³⁰Si in the d5/2–s1/2–d3/2 shell model with a surface delta force, spin 2

³⁰Si is modelled as six protons and eight neutrons outside an inert ¹⁶O core, in the finite basis of the orbits 0d5/2, 1s1/2 and 0d3/2 at ε = 0, 0.9 and 5.1 MeV. They interact only through the surface delta force −4πA δ(Ω₁₂), with all radial integrals set to 1 and A = 1 MeV. Bound E, the lowest of the 7,812 levels with spin I = 2.

Bounds are rounded outwards (lower ones down, upper ones up). Gaps come from the printed numbers.

Diagonal elements of the interaction V, in MeV:
d5/2–d5/2, J = 0…5: −3.00, −1.63, −0.69, −0.91, −0.29, −1.43
d5/2–s1/2, J = 2, 3: −0.80, −2.00 (T = 0) and −1.20, 0 (T = 1)
d5/2–d3/2, J = 1…4: −3.60, −1.43, −0.74, −1.43 (T = 0) and 0, −0.34, 0, −1.14 (T = 1)
s1/2–s1/2, J = 0, 1: −1.00, −1.00
s1/2–d3/2, J = 1, 2: −2.00, −1.20 (T = 0) and 0, −0.80 (T = 1)
d3/2–d3/2, J = 0…3: −2.00, −1.20, −0.40, −1.20
Between J = 0 pairs in d5/2, s1/2, d3/2, V ≈ [−3.00, −1.73, −2.45; −1.73, −1.00, −1.41; −2.45, −1.41, −2.00].

Average over all determinants of protons (d5/2)⁶, neutrons (d5/2)⁶ (s1/2)². Pair counts times means of the unrounded V, isospin 0 then 1, are 21·(−1.2857) + 45·(−0.6000) for d5/2–d5/2, 6·(−1.5000) + 18·(−0.5000) for d5/2–s1/2 and 1·(−1.0000) for s1/2–s1/2. With Σε = 1.8, this centroid, taken without regard to spin, is −71.20.

H is the sum over 91 pairs of V + (ε₁ + ε₂)/13, whose lowest eigenvalues, with their (J, T), are at least −5.736 (0, 1), −5.723 (1, 0), −3.329 (3, 0) and −3.186 (2, 1). So E ≥ 91·(−5.736) ≥ −521.98. By Yang's bound one pair state holds at most 14·12/(2·24) = 7/2 pairs, so filling the multiplets gives E ≥ (21/2)·(−5.736) + (21/2)·(−5.723) + (49/2)·(−3.329) + (91/2)·(−3.186) ≥ −346.85.

Minimizing ⟨H⟩ over two-body density matrices that obey necessary conditions gives a lower bound. Coupled to good angular momentum, the matrix has 63 entries, with ⟨I²⟩ = 6 (which fixes the spin only on average) and ⟨T²⟩ ≥ 2. D, Q and G require ⟨O†O⟩ ≥ 0 for O = aa, a†a† and a†a, and T1 and T2 require ⟨O†O + OO†⟩ ≥ 0 for a†a†a† and a†a†a, in blocks labelled by the rank and isospin of O. Where a row's optimum clearly violates a block not yet imposed, one is named. The last row gives up isospin averaging, to fix exactly Z = 6 valence protons.
conditions | blocks, largest size | E ≥ | gap | violated eigenvalue | time
D | 10, 5 | −345.20 | 3300% | G(1, 0): −10 | 30 ms
DQ | 20, 5 | −194.42 | 1429% | G(1, 0): −3.8 | 40 ms
DG | 22, 8 | −91.59 | 153% | Q(3, 0): −0.18 | 50 ms
DQG | 32, 8 | −90.01 | 133% | T2(3/2, 1/2): −0.18 | 70 ms
+T1 | 45, 22 | −89.44 | 126% | T2(3/2, 1/2): −0.13 | 0.2 s
+T2 | 60, 66 | −84.96 | 71% | – | 0.8 s
+sharp Z | 64, 130 | −82.20 | 36% | – | 13 s
From above, diagonalization (44,334 states, 6 s) gives −79.26. So −82.20 ≤ E ≤ −79.26 MeV, with the lower bound from the +sharp Z row, whose own certificate isn't printed. Gaps to that upper bound are shares of 8.06 MeV, the trial state's gain below the centroid.

In the trial state, the DQG certificate's squares make up its gap of 10.75 MeV (G 90%, Q 10%). Of its 12 G blocks, these matter most. Listed, from unrounded values, are the lowest eigenvalue at the DQ optimum, the MeV lost if the block is dropped, its squares' value in the trial state, and the main transitions in its leading square.
block | eigenvalue | loss | value | transitions
(1, 0) | −3.79 | 13 | 0.52 | 50% d3/2→d5/2, 22% d3/2→d3/2, 12% d5/2→d3/2
(1, 1) | −1.65 | 7.3 | 2.65 | 46% d3/2→d5/2, 23% d5/2→d5/2, 14% d5/2→d3/2
(2, 1) | −0.84 | 7.1 | 1.87 | 29% s1/2→d5/2, 29% d3/2→s1/2, 23% d3/2→d5/2
(3, 0) | −3.04 | 4.6 | 1.61 | 32% s1/2→d5/2, 27% d5/2→s1/2, 19% d3/2→d5/2
(2, 0) | −3.39 | 2.6 | 1.16 | 34% d3/2→d5/2, 24% d3/2→s1/2, 15% s1/2→d3/2
(3, 1) | −0.74 | 1.4 | 1.69 | 28% s1/2→d5/2, 28% d5/2→d5/2, 24% d5/2→s1/2
(4, 0) | −1.59 | 0.092 | 0.16 | 71% d3/2→d5/2, 29% d5/2→d3/2

The orbits' occupations (uncertified), and the number of pairs in the fullest J = 0 isotriplet:
optimum | d5/2 | s1/2 | d3/2 | pairs
DQ | 7.14 | 2.11 | 4.75 | 29.70
DQG | 8.17 | 2.54 | 3.29 | 3.52
+T1 | 8.31 | 2.62 | 3.07 | 3.55
+T2 | 9.04 | 2.79 | 2.17 | 2.89
diagonalization | 9.14 | 2.66 | 2.20 | 2.64

With ⟨H⟩ ≤ −79.26 added, the last rung proves that the lowest state has, on average, 7.58 to 10.93 nucleons in d5/2, 1.32 to 3.75 in s1/2 and 0.60 to 3.77 in d3/2. So d5/2 holds at least 1.07 fewer than the 12 of simple filling.